A Delsarte–Yudin test of the axes through an eigenspace embedding of the Clebsch graph as a ground state of −ln r on ℝP⁹

N = 16 undirected axes in ℝ¹⁰ act as classical particles. Two at an angle θ have the distance r = sin θ. The energy E sums −ln r over all 120 pairs, and E₀ is its minimum. The candidate is the axes through the vertices of the Clebsch graph, which is distance-regular with intersection array {5, 4; 1, 2}, projected on the eigenspace 1 of its adjacency matrix and normalized.

Bounds are rounded outwards (lower ones down, upper ones up).

A vertex has 5, 10 others at graph distances 1, 2. The eigenvalue equation for the inner products t_i at distance i reads 5t₁ = 1, 1 + 4t₂ = t₁, so they are 1/5, −1/5. Their squares sum to 8/5 over all vertices, which confirms the dimension 16/(8/5) = 10. For axes these inner products are squared.

With t = cos²θ, a pair has f(t) = −½ ln(1 − t). The zonal polynomials of ℝP⁹ are P₁ = (10t − 1)/9, P₂ = (56t² − 24t + 1)/33, P₃ = (1344t³ − 1120t² + 210t − 5)/429, … Decimals are calculated from unrounded values, and then rounded.
t | partners n | f | P₁ | P₂ | P₃
1/25 | 15 | 0.020411 | −1/15 | 27/6875 | 8823/2234375
So E/N = ½ Σ n f = 0.1530825. The candidate's structure factors S_k = 1 + Σ n P_k are S₁ = 0, S₂ = 1456/1375, S₃ = 473344/446875, so it's a 1-design. Any configuration's S_k are sums of squares, and for h = Σ c_k P_k,
2E/N = 16c₀ − h(1) + Σ n (f − h) + Σ_(k≥1) c_k S_k.
A bound needs h ≤ f and c₁, c₂, … ≥ 0.

Equality needs h to touch f at the candidate's value of t, tangentially. That takes degree 1, which the design's strength covers. At t = 1/25, f = 0.020411 and f′ = 0.5208333, so the tangent is h = 0.051661 + 0.46875 P₁. The slack f − h = (t − 1/25)² f⁽²⁾(ξ)/2 is nonnegative, like every derivative of f.

Hence E₀/N ≥ (16c₀ − h(1))/2 ≈ (16 × 0.051661 − 0.520411)/2. Both slack sums vanish exactly on the candidate, so it is a ground state, and 0.153082 ≤ E₀/N ≤ 0.153083. Newton's products have no negative coefficient on P₁, P₂, …, so the proof works for every f with nonnegative derivatives: the candidate is universally optimal in Cohn and Kumar's sense.